Seven strictly correlated electrons in a dome-shaped dot

In the continuous plane, seven electrons have a density ρ ∝ (1 − r²/4) for r < 2. Pairs at distance d repel with w = exp(−d/5)/d. V is the least mean repulsion of any plan, a joint distribution of the 7 positions with density ρ.

Bounds on V are rounded outwards (lower ones down, upper ones up), and percentages come from the printed numbers unless stated otherwise.

A first bound uses only ∫r²ρ = 7·(4/3) = 28/3. As Σ_{i<j} d² = 7Σ|r_i|² − |Σr_i|², the mean d² of the 21 pairs is at most (1/3)·(28/3) ≈ 3.11, and since w is falling and convex in d², V is at least 21 times w at that d²: V ≥ 8.3.

Upper bounds. The mean number N(r) within r is 1, 2, … at r = 0.545, 0.787, 0.988, 1.18, 1.36, 1.58. Cut ρ into 1400 thin annuli of equal weight, deal them into 200 equally likely configurations, optimize each one's angles and rotate it at random. Placing electrons at N(r) = t, 1 + t, 2 + t, … for 0 < t < 1 gives V ≤ 10.7104, the zigzag t, 2 − t, 2 + t, 4 − t, 4 + t, … gives 10.6385, and annealing the deal gives 10.6239 (8 s).

Lower bounds. Suppose w ≥ g = u(r) + u(r′) + Σ_{l≤L} K_l(r, r′) cos lθ at all radii and mutual angles θ, where each kernel K_l is positive semidefinite. Summed over all pairs and self-pairs, its term is a sum of squared multipole moments, which average at least those of ρ (zero for l > 0). So V ≥ 6∫ρu + ½∬ρρK₀ − ½Σ∫ρK_l(r, r). A semidefinite program finds g in 18 radial splines, and interval arithmetic checks it everywhere, lowering it slightly where needed. Gaps to the best plan are relative to its repulsion:
L | unknowns | V ≥ | gap | time | g at r = r′ = 1.1
0 | 171 | 7.2728 | 32% | 6 s | 0.293
1 | 342 | 9.7036 | 8.7% | 7 s | 0.465 + 0.236 cos θ
2 | 513 | 10.4151 | 2.0% | 7 s | 0.562 + 0.370 cos θ + 0.101 cos 2θ
3 | 684 | 10.5877 | 0.34% | 7 s | 0.618 + 0.452 cos θ + 0.161 cos 2θ + 0.040 cos 3θ
4 | 855 | 10.6058 | 0.17% | 9 s | 0.642 + 0.490 cos θ + 0.189 cos 2θ + 0.060 cos 3θ + 0.011 cos 4θ
6 | 1197 | 10.6067 | 0.16% | 12 s | 0.643 + 0.492 cos θ + 0.191 cos 2θ + 0.061 cos 3θ + 0.011 cos 4θ
Terms of g under 0.0005 in size are left out.

So 10.6067 ≤ V ≤ 10.6239. What follows is uncertified. In the best plan, multipole fluctuations account for 4% of the unrounded gap (l = 0), 13% (l = 1), 15% (l = 2), 5% (l = 3), 10% (l = 4) and 2% (l = 5). The rest is any other l, w − g on the plan's pairs, and discretization.

The bound's derivative approximates the Kantorovich potential v = δV/δρ; a trap −v would balance the repulsion. The last three columns are averages over the best plan, for an electron at r and for the count within r:
r | N(r) | ρ | v − v(1.8) | outward force | distance to nearest neighbour | count's variance
0.24 | 0.20 | 1.1 | 2.65 | 0.69 | 0.99 | 0.16
0.42 | 0.60 | 1.1 | 2.50 | 1.0 | 1.0 | 0.24
0.61 | 1.24 | 1.0 | 2.26 | 1.5 | 0.97 | 0.18
0.76 | 1.88 | 0.95 | 2.00 | 1.9 | 1.0 | 0.30
0.9 | 2.55 | 0.89 | 1.73 | 2.0 | 1.0 | 0.36
1 | 3.06 | 0.84 | 1.52 | 2.1 | 1.0 | 0.06
1.1 | 3.59 | 0.78 | 1.30 | 2.2 | 1.0 | 0.24
1.3 | 4.67 | 0.64 | 0.882 | 2.0 | 1.1 | 0.57
1.4 | 5.18 | 0.57 | 0.684 | 1.9 | 1.1 | 0.55
1.5 | 5.66 | 0.49 | 0.497 | 1.8 | 1.1 | 0.22
1.7 | 6.46 | 0.31 | 0.156 | 1.6 | 1.2 | 0.25
1.8 | 6.75 | 0.21 | 0 | 1.5 | 1.3 | 0.19

How closely the rounded series for g follow w at r = r′ = 1.1:
θ | w | L = 1 | L = 2 | L = 4 | L = 6
15° | 3.288 | 0.693 | 1.007 | 1.327 | 1.332
30° | 1.567 | 0.669 | 0.933 | 1.155 | 1.159
45° | 1.004 | 0.632 | 0.824 | 0.935 | 0.937
60° | 0.730 | 0.583 | 0.697 | 0.727 | 0.727
75° | 0.571 | 0.526 | 0.570 | 0.568 | 0.567
90° | 0.471 | 0.465 | 0.461 | 0.464 | 0.463
105° | 0.404 | 0.404 | 0.379 | 0.399 | 0.399
120° | 0.359 | 0.347 | 0.327 | 0.357 | 0.357
150° | 0.308 | 0.261 | 0.292 | 0.307 | 0.307
180° | 0.293 | 0.229 | 0.293 | 0.292 | 0.292

Each program's dual is a relaxed pair distribution. In any plan 7 + 2⟨Σ_{i<j} cos lθ⟩ is a mean square, but these distributions need to keep it nonnegative only for l ≤ L:
l | L = 1 | L = 2 | L = 4 | L = 6 | plan
1 | 0.3 | 0.2 | 0.1 | 0.1 | 0.1
2 | −28 | 1.1 | 1.6 | 1.7 | 1.9
3 | 25 | −22 | 0.6 | 0.6 | 0.3
4 | 31 | 30 | 0.8 | 0.9 | 2.3
5 | −14 | 7 | 11 | 12 | 14
6 | −4 | 20 | 13 | 14 | 10

Some of the plan's configurations, as radii and angles from the outermost, with their repulsion before rounding:
1.9 at 0°, 1.2 at 179°, 1.2 at 247°, 1.1 at 112°, 0.88 at 314°, 0.86 at 45°, 0.17 at 182°: repulsion 10.7
1.8 at 0°, 1.3 at 164°, 1.3 at 237°, 1.1 at 98°, 0.94 at 302°, 0.68 at 30°, 0.30 at 193°: repulsion 10.6
1.6 at 0°, 1.5 at 178°, 1.2 at 248°, 1.2 at 109°, 0.76 at 311°, 0.72 at 46°, 0.38 at 182°: repulsion 10.7
1.7 at 0°, 1.5 at 145°, 1.4 at 226°, 1.0 at 82°, 0.96 at 289°, 0.57 at 9°, 0.45 at 181°: repulsion 10.5
1.6 at 0°, 1.6 at 165°, 1.4 at 247°, 1.0 at 103°, 0.77 at 304°, 0.63 at 39°, 0.52 at 195°: repulsion 10.6